Bosons with frustrated hopping on the breathing kagome lattice at filling 1/2

Each site of the infinite breathing kagome lattice (up and down triangles share corners) holds any number of bosons, n = b†b. A site has 2 up bonds and 2 down bonds.
H = Σ_up K_ij + 2 Σ_down K_ij + Σ u_i, with K_ij = b_i†b_j + h.c. and u = (5/2)n(n − 1).
Bound e, the lowest energy per site at mean density ⟨n⟩ = 1/2.

Bounds and percentage ranges are rounded outwards (lower ends down, upper ends up). Gaps and other percentages come from the printed numbers.

Anderson's bound writes H as a sum of overlapping cluster Hamiltonians h, each at least its lowest level. A chemical potential handles the density: replacing u by v = u + 4n shifts e by 2. Each h conserves N = Σ n, so small N can be diagonalized (levels at or near the minimum are rounded down, to certified floors). For the tail of large N, h is bounded by a sum of one-site floors, since ±K_ij ≤ n_i + n_j.
An up bond has h = K₁₂ + (1/6)(v₁ + v₂). On |0, 2⟩, |1, 1⟩, |2, 0⟩ it is [13/6, √2, 0; √2, 4/3, √2; 0, √2, 13/6]. For N = 0…2 the lowest levels are 0, −0.3334, −0.293. For whole n the floor is (5/12)n² − 0.75n ≥ 0.6n − 31/30 on each end, so h ≥ 0.6N − 31/15, which is at least −0.2667 from N = 3 on.
A down bond has 2 times the h of an up bond.
So e ≥ −2 − 0.3334 − 0.6668 ≥ −3.001.

For the star of bonds around a site, let h be 0.55u + 2.22n at the centre, plus the mean of 0.16u + 0.69n + K over its 2 up neighbours, plus the mean of 0.29u + 1.5n + 2K over its 2 down neighbours. For N = 0…5 the lowest levels are 0, −0.341, −0.4859, −0.4852, −0.355, −0.098, and none is below 0.286 from there to N = 8. For whole n the floor is 1.375n² − 2.155n ≥ 0.6n − 1.38 on the centre, 0.2n² − 0.355n ≥ 0.6n − 1.11 on each of 2 tips and 0.3625n² − 0.6125n ≥ 0.6n − 0.975 on each of 2 tips, so h ≥ 0.6N − 5.55, which is at least −0.15 from N = 9 on. The stars add up to H with u replaced by u + 4.41n, so e ≥ −2.205 − 0.4859 ≥ −2.691.

Trial states bound e from above. The best Gutzwiller product of one-site states that was found has probabilities P(0), P(1), … ≈ 0.543, 0.415, 0.041, 0.001, <0.001, … with |⟨b⟩| = 0.67; its phases are optimized over a 3-site cell. From its unrounded amplitudes, on-site energy 0.223 and hopping −1.351 give e ≤ −1.128. Products of clusters of 2 sites, holding 1/6 of the up bonds and 1/3 of the down bonds, give −1.141. Those of 3 sites, holding all the down bonds, give −1.168.

In the table, a cluster's bonds first have equal weights within a class, each with its share of its ends. Then each u, n and bond gets its own weight. The chemical potential is optimized for every entry. Sectors up to the listed N are certified one by one. A star's rim is the bonds among its tips. Gaps from the reweighted bounds to −1.168 are relative to T = 1.35, the size of the hopping energy in the cluster product.
clusters | sites | N ≤ | states in the largest sector | e ≥ (equal) | e ≥ (reweighted) | gap | seconds
bonds | 2, 2 | 24 | 25 | −3.001 | −3.001 | 136% | 0.2
pairs of adjacent bonds of one class | 3, 3 | 5 | 21 | −2.775 | −2.775 | 119% | 0.1
triangles | 3, 3 | 7 | 36 | −1.306 | −1.306 | 10% | 0.2
stars | 5 | 8 | 495 | −2.693 | −2.691 | 113% | 0.7
stars with their rims | 5 | 15 | 3876 | −1.306 | −1.276 | 8.0% | 43

Once averaged over the lattice's symmetries, a state has the same ⟨n⟩, ⟨u⟩ and ⟨K⟩ throughout each class, and reweighting exploits that. The optimum of the equally weighted stars with their rims has these uncertified averages:
part | averages | its best share of the class's u or K
α: 1 site of degree 4 | ⟨n⟩ = 0.42, ⟨u⟩ = 0.00 | 0.32
β: 2 sites of degree 2 | ⟨n⟩ = 0.54, ⟨u⟩ = 0.20 | 0.22
γ: 2 sites of degree 2 | ⟨n⟩ = 0.54, ⟨u⟩ = 0.20 | 0.46
2 up bonds α–β | ⟨K⟩ = −0.26 | 0.69
2 down bonds α–γ | ⟨K⟩ = −0.26 | 0.68
1 up bond β–β | ⟨K⟩ = −0.92 | 0.31
1 down bond γ–γ | ⟨K⟩ = −0.92 | 0.32
After reweighting, ⟨u⟩ = 0.14 on sites, ⟨K⟩ = −0.47 on up bonds and ⟨K⟩ = −0.47 on down bonds. Leaving the weights of n, of u or of the bonds unoptimized gives −1.279, −1.276 or −1.284. With all weights free, also making equivalent sites agree on every P(n) up to n = 4 gives −1.275. At the reweighted optimum (−1.276) the 5-site cluster has N = 2 and 3 with weights 0.50 and 0.50, and P(n) ≈ 0.527, 0.448, 0.024, 0.001, <0.001, … on a site of degree 4, against 0.535, 0.430, 0.034, 0.001, <0.001, … in the cluster product. Thus −1.275 ≤ e ≤ −1.168, and the Gutzwiller bound is too high by 2.9% to 11% of T.

With the hopping scaled by s, using reweighted triangles:
s | e ≥ | Gutzwiller e ≤ | its largest |⟨b⟩|
1/4 | −0.282 | −0.216 | 0.57
1/2 | −0.606 | −0.488 | 0.63
3/4 | −0.950 | −0.797 | 0.66
5/4 | −1.667 | −1.471 | 0.68
3/2 | −2.032 | −1.822 | 0.69
2 | −2.769 | −2.537 | 0.69
As e is concave in s, the true hopping energy at s = 1 is at least (−2.769 + 1.168)/1 = −1.601 and at most (−1.168 + 0.282)/0.75 < −1.181.